Ranking five arrangements of two electrons on charges 1, 1/2 and 1/2 at R = 2 bohr

Two electrons move in the continuum around fixed charges Z = 1, 1/2 and 1/2. In atomic units Ĥ is the sum of h = −∇²/2 − ΣZ/r for each electron and the Coulomb energies among the electrons and among the centres. With R = 2, the shapes are:
(a) X(1), X(2) and X(3) lie on a line in that order, with spacing R, with charges (1, 1/2, 1/2) (C∞v)
(b) X(1), X(2) and X(3) lie on a line in that order, with spacing R, with charges (1/2, 1, 1/2) (D∞h)
(c) X(1) and X(3) are each a distance R from X(2), at an angle of 90°, with charges (1/2, 1, 1/2) (C2v, in the yz plane)
(d) X(1) and X(3) are each a distance R from X(2), at an angle of 120°, with charges (1/2, 1, 1/2) (C2v, in the yz plane)
(e) X(1), X(2) and X(3) form an equilateral triangle of side R, with charges (1, 1/2, 1/2) (C2v, in the yz plane)
How are their lowest singlets and triplets ordered?

Bounds are rounded outwards (lower ones down, upper ones up). Widths come from the printed bounds.

Each shape's own Coulomb energy, and certified bounds on its lowest one-electron levels, are:

shape | centres' energy | lower bounds on the levels of h
(a) | (1/4)/2 + (1/2)/2 + (1/2)/4 = 0.5 | 1σ −0.9054, 2σ −0.5818, 1π −0.3800
(b) | 2·(1/2)/2 + (1/4)/4 = 0.5625 | 1σg −0.9899, 1σu −0.5438, 1πu −0.3996
(c) | 2·(1/2)/2 + (1/4)/2.828 ≈ 0.588 | 1a₁ −1.0100, 1b₂ −0.5096, 2a₁ −0.4938
(d) | 2·(1/2)/2 + (1/4)/3.464 ≈ 0.572 | 1a₁ −0.9983, 1b₂ −0.5300, 2a₁ −0.4514
(e) | (1/4)/2 + 2·(1/2)/2 = 0.625 | 1a₁ −1.0297, 2a₁ −0.5474, 1b₂ −0.4779

The electrons' repulsion is positive, so filling those levels gives a lower bound, called bare. Bazley's bound restores part of the repulsion, by the Cauchy–Schwarz inequality 1/r₁₂ ≥ (Q r₁₂ Q)⁻¹ on a set Q of orbital pairs. Correlated Gaussians give the upper bound. If that lies below Bazley's bound ρ on the next level of the same symmetry (or a later one, if several are treated together), their residual, weighted by the inverse kinetic energy, gives a third lower bound (Temple and Lehmann). The lowest singlet has no node and so is totally symmetric, while for other spins the lower bounds are taken over every symmetry and Gaussians are tried in the likeliest. The leading configurations' weights are uncertified. Energies below include the centres' own, unrounded. Each enclosure's width is divided by the difference between the table's highest and lowest upper bounds, and braces group overlapping enclosures.

singlet | lowest found | bare | Bazley | best enclosure | width
(a) | ¹Σ⁺ (1σ)² 78% | −1.311 | −0.831 | [−0.8179526, −0.8179403] | 0.020%
(b) | ¹Σg⁺ (1σg)² 86% | −1.418 | −0.879 | [−0.86437256, −0.86437141] | 0.0019%
(c) | ¹A₁ (1a₁)² 87% | −1.432 | −0.893 | [−0.87687585, −0.87687333] | 0.0041%
(d) | ¹A₁ (1a₁)² 86% | −1.425 | −0.887 | [−0.87025996, −0.87025789] | 0.0034%
(e) | ¹A₁ (1a₁)² 88% | −1.435 | −0.896 | [−0.87969548, −0.87969259] | 0.0047%

So (e) < (c) < (d) < (b) < (a), with (e) the lowest of these by at least 0.00281674. Of 10 comparisons with the upper bounds, the bare bounds settle 0, Bazley's 5 and the best 10. Without the centres' energy the order is (e) < (c) < (d) < (b) < (a).

triplet | lowest found | bare | Bazley | best enclosure | width
(a) | ³Σ⁺ 1σ 2σ 93% | −0.988 | −0.700 | [−0.6965244, −0.6965014] | 0.027%
(b) | ³Σu⁺ 1σg 1σu 92% | −0.972 | −0.654 | [−0.65108807, −0.65108422] | 0.0045%
(c) | ³B₂ 1a₁ 1b₂ 89% | −0.932 | −0.615 | [−0.6116863, −0.6116603] | 0.031%
(d) | ³B₂ 1a₁ 1b₂ 91% | −0.957 | −0.638 | [−0.6351261, −0.6351123] | 0.016%
(e) | ³A₁ 1a₁ 2a₁ 90% | −0.953 | −0.621 | [−0.6180207, −0.6179836] | 0.044%

So (a) < (b) < (d) < (e) < (c), with (a) the lowest of these by at least 0.04541333. Of 10 comparisons with the upper bounds, the bare bounds settle 0, Bazley's 10 and the best 10. Without the centres' energy the order is (e) < (b) < (d) < (c) < (a).